The saturation field of a spin-(1, ½) Heisenberg strip with two sites and two triangles per cell

Each cell n ∈ ℤ has spins aₙ and bₙ of lengths 1 and ½ (ħ = 1), and

H = H₀ − h Sᶻ_total, with H₀ = Σₙ [2 (aₙ·bₙ + bₙ·aₙ₊₁ + aₙ·aₙ₊₂) − aₙ·aₙ₊₁].

Bracket h_sat, the least h at which the polarized state is a ground state.

Bounds are rounded outwards (lower ones down, upper ones up), but values after ≈ are rounded to the nearest. Excesses come from the printed numbers, and the one after “up to” is rounded up.

The polarized state has ⟨H₀⟩ = 2 × 2 × 1/2 − 1 + 2 × 1 = 3 per cell. A magnon (one spin lowered by a step) of momentum k costs an eigenvalue of h + T, where the Hermitian matrix T has

T_aa = −4 − 2 cos k + 4 cos 2k, T_bb = −4, T_ab = √2 (1 + e^(−ik)).

With u = cos k, det(h + T) = h² + 8u²h − 2uh − 12h − 32u² + 4u + 28. This is h(h − 6) at k = 0 and (h − 4)(h + 2) at k = π. Over all k, the largest root in h occurs at k ≈ 0.444π. Below it a magnon lowers the energy, so h_sat ≥ h₁ ≈ 9.03792.

For each spin let ν = s − Sᶻ and β = S⁺/√(2s). Then, summing the quadratic form over sites, H = const + β†(h + T)β + V, with

V = Σₙ [2 [ν(aₙ)ν(bₙ) + ν(bₙ)ν(aₙ₊₁) + ν(aₙ)ν(aₙ₊₂)] − ν(aₙ)ν(aₙ₊₁) + (h − 4) ν(aₙ)(ν(aₙ) − 1)/2].

Magnons attract through ν(aₙ)ν(aₙ₊₁), so h₁ might not suffice.

N magnons that change H₀ by E prove h_sat ≥ −E/N. A site named twice is lowered twice. On Bloch sums of the magnon pairs a₁a₂, a₁b₂, a₁a₄ and a₁a₆ with momentum π, H₀ changes by [[−13, √2, 4, 0], [√2, −8, 0, 0], [4, 0, −8, 4], [0, 0, 4, −8]], with lowest level at most −15.9477, so h_sat ≥ 7.9738, not yet above h₁. Each row below limits the span from the first magnon to the last, in sites ordered a₁, b₁, a₂, …, which cramps the larger N.

N | greatest span | states | momentum | mean span | h_sat ≥ | above h₁?
2 | 48 | 97 | 0.89π | 20.0 | 8.9707 | no
3 | 24 | 600 | 0.62π | 13.9 | 8.7003 | no
4 | 12 | 644 | 0.16π | 8.3 | 7.7114 | no
5 | 8 | 404 | 0.14π | 6.2 | 6.4749 | no
6 | 6 | 144 | 0 | 5.4 | 5.2463 | no

From above, H is the sum of the translates of

K = a₁·b₁ + a₂·b₂ + b₁·a₂ + b₂·a₃ − (1/2) (a₁·a₂ + a₂·a₃) + 2 a₁·a₃ − h[(1/3) (aᶻ₁ + aᶻ₂ + aᶻ₃) + (1/2) (bᶻ₁ + bᶻ₂)],

whose polarized state lies below all its states with 1, 2, 3 and 4 magnons beyond h ≈ 12.359, 9.455, 7.702 and 6.441 respectively (no larger number needs more than the highest of these), so h_sat ≤ 12.359. Longer runs of sites, and added terms that cancel between translates, give these upper bounds:

best cluster tried of each length | equal shares | best terms added | excess over 9.0379 | time
a₁…a₃ | 12.359 | 9.109 | 0.79% | 0.2 s
a₁…b₃ | 12.844 | 9.104 | 0.73% | 0.2 s
b₁…b₄ | 13.100 | 9.101 | 0.70% | 0.6 s

So 9.0379 ≤ h_sat ≤ 9.101, which leaves open an excess of up to 0.70% over h₁. The upper bound comes from the row b₁…b₄, by a separate certificate that is not printed.

With coupling g on aₙ·bₙ + bₙ·aₙ₊₁ + aₙ·aₙ₊₂:

g | h₁ | reached at | best upper bound on b₁…b₄
0.5 | 1.6225 | k ≈ 0.295π | 1.6226
1 | 3.9185 | k ≈ 0.398π | 3.9186
3 | 14.2848 | k ≈ 0.459π | 14.3589
4 | 19.5627 | k ≈ 0.466π | 19.6192
6 | 30.1489 | k ≈ 0.474π | 30.1489